One proton and two neutrons in the 0d5/2 shell with a quadrupole force: bounds on the lowest I = 5/2, T = 1/2 level

One proton and two neutrons occupy one j = 5/2 orbit, a finite basis of 12 states. In MeV,
H = −n₀ − 0.66 n₁ − 0.1 n₂ + 0.41 n₃ + 0.5 n₄ − 0.36 n₅,
where n_J counts the pairs of angular momentum J = 0, …, 5 (isospin 1 for even J, 0 for odd). The pair energies are those of a pure quadrupole–quadrupole attraction, rounded. Bound E, the lowest of the two levels with total spin I = 5/2 and isospin T = 1/2.

After allowing for any numerical error, bounds are rounded outwards (lower ones down, upper ones up). Gaps and percentages come from the printed numbers.

⟨H⟩ depends only on the mean n_J ≥ 0, so minimizing it under any conditions that every state obeys bounds E from below. There are 3·2/2 = 3 pairs, so E ≥ 3·(−1) = −3. Written as a sum over pairs, T² fixes Y = n₀ + n₂ + n₄ at T(T + 1)/2 + 3·3·1/8 = 3/2. Likewise I² fixes X = 2 n₁ + 6 n₂ + 12 n₃ + 20 n₄ + 30 n₅ at I(I + 1) + 3·1·j(j + 1) = 35/4 + 105/4 = 35. These sum rules give −2.148, at n₀ = 3/2, n₁ = 5/14 and n₅ = 8/7.

The square of the rank-k multipole operator (k = 2, …, 5) can't be negative. Recoupled into pairs, it is G_k = 3 + 2 Σ R_k(J) n_J ≥ 0, with R_k(J) = −6(−1)^J{5/2 5/2 J; 5/2 5/2 k} (a 6j symbol). The isovector one (k ≥ 1) is G′_k = 9 + 2 (Σ_(J even) − 3 Σ_(J odd)) R_k(J) n_J ≥ 0. The SO(5) quasi-spin Casimir gives n₀ = [(3 − v)(15 − v)/4 + t(t + 1) − 3/4]/6 at seniority v and reduced isospin t. State counting allows (v, t) = (1, 1/2) and (3, 1/2), with n₀ = 7/6 and 0, so n₀ ≤ 7/6.

Of these 10 inequalities the minimum violates one. Each step imposes the violated one that raises the bound most.
1. Imposing n₀ ≤ 7/6 gives E ≥ −1.869, at n₀ = 7/6, n₁ = 3/7, n₂ = 1/3 and n₅ = 15/14.
Now all 10 hold. The linear program's multipliers give a certificate, in which no term after the first is negative in this sector. Using Σ n_J = 3,
H = −327/175 + (337/350) n₃ + (9/20) n₄ + (117/140) (7/6 − n₀) + (181/350) (Y − 3/2) + (3/280) (X − 35) ≥ −327/175.
Leaving out one group at a time, the linear program falls to −2.148 without seniority, and can spare the G′_k, the even-rank G_k or the odd-rank G_k.

Trial states in this sector bound E from above. The one of seniority 1, with n_J ≈ 1.17, 0.21, 0.12, 0.50, 0.21, 0.79, gives E ≤ −1.290. The best I = 5/2, T = 1/2 vector in 9 determinants (4 ms), with n_J ≈ 0.98, 0.43, 0.50, 0.07, 0.02, 1.00, gives E ≤ −1.639. (A state of greatest G₂ does as well, to three decimals.) The best vector's excess of 0.230 MeV over −1.869 comes from the certificate's terms (multiplier times value in the unrounded state), led by (117/140)·0.182 for (7/6 − n₀) (66%), (337/350)·0.0715 for n₃ (30%) and (9/20)·0.0186 for n₄ (4%).

For O of the form a†a†a† (T1) or a†a†a (T2), the three-body terms of O†O + OO† ≥ 0 cancel, which leaves 25 matrix conditions on the n_J, of size ≤ 6. Step 1 satisfies them all, so they gain nothing.
conditions | E ≥ | gap | time
sum rules | −2.148 | 30% | <1 ms
linear program | −1.869 | 13% | <1 ms
+ T1 | −1.869 | 13% | 10 ms
+ T2 | −1.869 | 13% | 30 ms
Gaps to the upper bound are shares of the 1.720 MeV of binding below 0.081, the mean energy of all T = 1/2 states. So −1.869 ≤ E ≤ −1.639 MeV.

Nearby spins have these numbers of levels, two lower bounds and upper bound.
I | levels | linear program | + T1, T2 | E ≤
1/2 | 1 | −0.98 | −0.98 | 0.47
3/2 | 1 | −0.95 | −0.95 | −0.17
5/2 | 2 | −1.87 | −1.87 | −1.63
7/2 | 2 | −0.82 | −0.82 | −0.66
9/2 | 1 | −0.73 | −0.69 | −0.17
11/2 | 1 | −0.35 | −0.32 | 0.77
13/2 | 1 | 0.21 | 0.21 | 0.22
The lowest T = 1/2 level lies at or below −1.63. Run on all 7 possible spins, the linear program proves that it has I = 5/2, the least bound among the rest being −0.98 at I = 1/2.